Two spinless fermions in a double well, in one dimension

Two spinless fermions (ħ = m = 1) move in the continuum on the whole line, in the potential v(x) = −4 exp(−(x + 1)²/0.5625) − 4.5 exp(−(x − 1)²/0.5625). They have the Rydberg-dressed repulsion w(r) = 1/[1 + r⁶]. E is the lowest level, and E′ the second level.

Bounds, including those on v and orbital energies, are rounded outwards (lower ones down, upper ones up). Gaps come from the printed numbers.

Cutting the line at ±10 with Neumann conditions can only lower E, and v ≥ −0.001 outside. With one or two particles out there, their repulsion dropped and the rest bounded as below, the energy is at least −2.940 − 0.001 = −2.941 or −2 × 0.001 = −0.002. So a lower bound for |x| < 10 holds on the whole line, up to −2.941.

Inside the cuts, orbitals 1 to 4 have energies of at least −2.9399, −2.4313, −0.5681, 0.0030. Dropping w gives E ≥ −2.9399 − 2.4313 = −5.3712.

A preliminary trial state gives E ≤ −5.28. Bazley's inequality w ≥ P[P(w + c)⁻¹P]⁻¹P − c holds for any projection P and shift c > 0. If P keeps the orbital products with energy under the cutoff −5.28 + c, all others stay at or above −5.28, and a finite matrix gives the bound. For the orbitals (1,2) alone, ⟨w⟩ ≈ 0.280 − 0.181 ≈ 0.099 would become 1/0.4799 − 2 ≈ 0.084 at c = 2. The cutoff −3.28 keeps (1,2) and (1,3), where 1/(w + 2) ≈ [[0.480, −0.011], [−0.011, 0.442]]. From unrounded entries and orbital energies, H becomes [[−5.286, 0.052], [0.052, −3.246]], which gives −5.288. The best trial state's main configurations in the first eight orbitals have these uncertified weights.
orbitals | energy | in that matrix's lowest state | in the best trial state
(1,2) | −2.9399 − 2.4313 = −5.3712 | 0.9994 | 0.9967
(2,3) | −2.4313 − 0.5681 = −2.9994 | left out | 0.0019
(1,3) | −2.9399 − 0.5681 = −3.5080 | 0.0006 | 0.0007
all others | – | under 0.0005 | 0.0007

Rayleigh–Ritz with walls at ±10 gives upper bounds, and gaps are relative to w's effect, 0.0887.
c | cutoff | Neumann states | lower | upper | gap | time
2 | −3.28 | 2 | −5.288 | −5.273 | 17% | 30 ms
3 | −2.28 | 13 | −5.2848 | −5.2794 | 6.1% | 40 ms
5 | −0.28 | 33 | −5.2831 | −5.2809 | 2.5% | 60 ms
10 | 4.72 | 189 | −5.28252 | −5.28232 | 0.23% | 0.12 s
30 | 24.72 | 831 | −5.282465 | −5.282451 | 0.016% | 1.7 s
So −5.282465 ≤ E ≤ −5.282451. The trial state has ⟨w⟩ ≈ 0.0796 and largest natural occupations 1.000, 1.000, under 0.001, under 0.001, with 0.99 and 1.01 particles nearest to x = −1 and 1.

The same method encloses the other state.
state | bound without w (inside the cuts) | main orbitals and weight | lower | upper | minus E
second level | −3.5080 | (1,3), 95% | −3.255659 | −3.255625 | [2.026792, 2.026840]

Other repulsions give:
w | E | E′ − E
0.1/[1 + r⁶] | [−5.36132, −5.36131] | [1.88380, 1.88382]
0.25/[1 + r⁶] | [−5.34706, −5.34705] | [1.91290, 1.91293]
0.5/[1 + r⁶] | [−5.32436, −5.32434] | [1.95665, 1.95670]
1.5/[1 + r⁶] | [−5.24458, −5.24450] | [2.07575, 2.07598]